Quantum Max Cut on a 4-regular triangle-free graph with 13 vertices and 26 edges, with weights

On 13 qubits, hᵢⱼ = (1 − SWAPᵢⱼ)/2 projects on a singlet. Bound the top eigenvalue λ of Σ w hᵢⱼ over the 26 edges:
w = 3 on 1–9, 2–6, 3–10, 4–7
w = 2 on 5–9, 5–12, 6–7, 10–13, 12–13
w = 1 on the path 1–2–…–6, the path 7–8–…–12, 1–4, 1–11, 2–13, 3–8, 6–11, 7–13, 8–12

Bounds are rounded outwards (lower ones down, upper ones up). Percentages come from the printed bounds, and the share of λ that the matching achieves is rounded down.

Any state's score bounds λ from below. A maximum cut, {1,4,5,6,8,10,13} | {2,3,7,9,11,12}, misses 1–4, 2–3, 4–5, 5–6, 10–13, 11–12, and scores 32/2 as a product state. Singlets on the matching 1–9, 2–6, 3–10, 4–7, 12–13 leave 1/4 on the other edges, and score 14 + 25/4 = 20.25.

From above, a star of d edges has Σh ≤ (d+1)/2, so the positive parts of 2⟨h⟩ − 1 form a fractional matching. Its dual, yᵢ + yⱼ ≥ w with y = 2 on {2,4,9,10,12} and 1 on {1,3,6,7} (0 elsewhere), gives λ ≤ (39 + 14)/2 = 26.5.

Squares of Hermitian operators are nonnegative, and expand by h² = h and {hᵢⱼ, hᵢₖ} = (hᵢⱼ + hᵢₖ − hⱼₖ)/2. Images are under (1 3)(2 4)(5 13)(6 7)(8 11)(9 10).
  (9 − 2(h₁,₂ + h₁,₄) − 5(h₁,₉ + h₁,₁₁))² = 81 − 20(h₁,₂ + h₁,₄) − 42.5(h₁,₉ + h₁,₁₁) − 2h₂,₄ − 5(h₂,₉ + h₂,₁₁ + h₄,₉ + h₄,₁₁) − 12.5h₉,₁₁, weight 7, 2 images
  (9 − 2(h₁,₂ + h₂,₃) − 6h₂,₆ − 3h₂,₁₃)² = 81 − 21(h₁,₂ + h₂,₃) − 51h₂,₆ − 30h₂,₁₃ − 2h₁,₃ − 6(h₁,₆ + h₃,₆) − 3(h₁,₁₃ + h₃,₁₃) − 9h₆,₁₃, weight 8, 2 images
  (3 − 2h₂,₆ − (h₅,₆ + h₆,₇ + h₆,₁₁))² = 9 − 5h₂,₆ − 3(h₅,₆ + h₆,₇ + h₆,₁₁) − (h₂,₅ + h₂,₇ + h₂,₁₁) − 0.5(h₅,₇ + h₅,₁₁ + h₇,₁₁), weight 104, 2 images
  (8 − 5h₁,₉ − 4h₅,₉ − 2h₈,₉ − h₉,₁₀)² = 64 − 37.5h₁,₉ − 32h₅,₉ − 18h₈,₉ − 9.5h₉,₁₀ − 10h₁,₅ − 5h₁,₈ − 2.5h₁,₁₀ − 4h₅,₈ − 2h₅,₁₀ − h₈,₁₀, weight 17, 2 images
  (4 − 2(h₅,₁₂ + h₁₂,₁₃) − (h₈,₁₂ + h₁₁,₁₂))² = 16 − 8(h₅,₁₂ + h₁₂,₁₃) − 4.5(h₈,₁₂ + h₁₁,₁₂) − (h₅,₈ + h₅,₁₁ + h₈,₁₃ + h₁₁,₁₃) − 2h₅,₁₃ − 0.5h₈,₁₁, weight 69
  (2 − (h₂,₁₃ + h₁₀,₁₃ + h₁₂,₁₃))² = 4 − 2(h₂,₁₃ + h₁₀,₁₃ + h₁₂,₁₃) − 0.5(h₂,₁₀ + h₂,₁₂ + h₁₀,₁₂), weight 36, 2 images
The weighted sum is ≥ 0, with constant 2×7×81 + 2×8×81 + 2×104×9 + 2×17×64 + 69×16 + 2×36×4 = 7870. Dropping non-edges, each coefficient of −h should reach 312w:
  1–2, 3–4: 7×20 + 8×21 = 308, short by 4 each
  1–4, 2–3: 7×20 + 8×21 = 308, short by 4 each
  1–9, 3–10: 7×42.5 + 17×37.5 = 935, short by 1 each
  1–11, 3–8: 7×42.5 = 297.5, short by 14.5 each
  2–6, 4–7: 8×51 + 104×5 = 928, short by 8 each
  2–13, 4–5: 8×30 + 36×2 = 312
  5–6, 7–13: 104×3 = 312
  5–9, 10–13: 17×32 + 36×2 = 616, short by 8 each
  5–12, 12–13: 69×8 + 36×2 = 624
  6–7: 2×104×3 = 624
  6–11, 7–8: 104×3 = 312
  8–9, 10–11: 17×18 = 306, short by 6 each
  8–12, 11–12: 69×4.5 = 310.5, short by 1.5 each
  9–10: 2×17×9.5 = 323
Since h ≤ 1, λ ≤ (7870 + 94)/312 < 25.5257.

Diagonalization certifies 22.4212 ≤ λ ≤ 22.4213. Measured from the lower end, the stars are 18% off and these squares 14%. At level k of a hierarchy, a semidefinite program finds the best sum of squares of degree-k polynomials in Paulis or swaps:
  Pauli level 1 (42 moments): λ ≤ 30.7145, 37% off
  swap level 1 (1137 moments, 0.5 s): λ ≤ 23.2616, 3.7% off
  Pauli level 2 (1137 moments, 1 s): λ ≤ 22.7453, 1.4% off

Uncertified ⟨h⟩ at swap level 1 (in brackets, the top eigenstate), for one edge of each symmetry class: 0.41 (0.34) on 1–2, 0.41 (0.26) on 1–4, 0.75 (0.81) on 1–9, 0.59 (0.58) on 1–11, 0.82 (0.94) on 2–6, 0.49 (0.31) on 2–13, 0.41 (0.29) on 5–6, 0.60 (0.49) on 5–9, 0.67 (0.69) on 5–12, 0.50 (0.41) on 6–7, 0.45 (0.37) on 6–11, 0.50 (0.54) on 8–9, 0.42 (0.33) on 8–12, 0.37 (0.38) on 9–10. The relaxation puts 24.204 on the 78 pairs within {1…13}, where a total spin ≥ 1/2 allows (13 − 1)(13 + 3)/8 = 24. That constraint alone gives 23.2409, closing 2% of the gap.

By the printed squares alone, the matching achieves 20.25/25.5257 ≥ 79.3% of λ.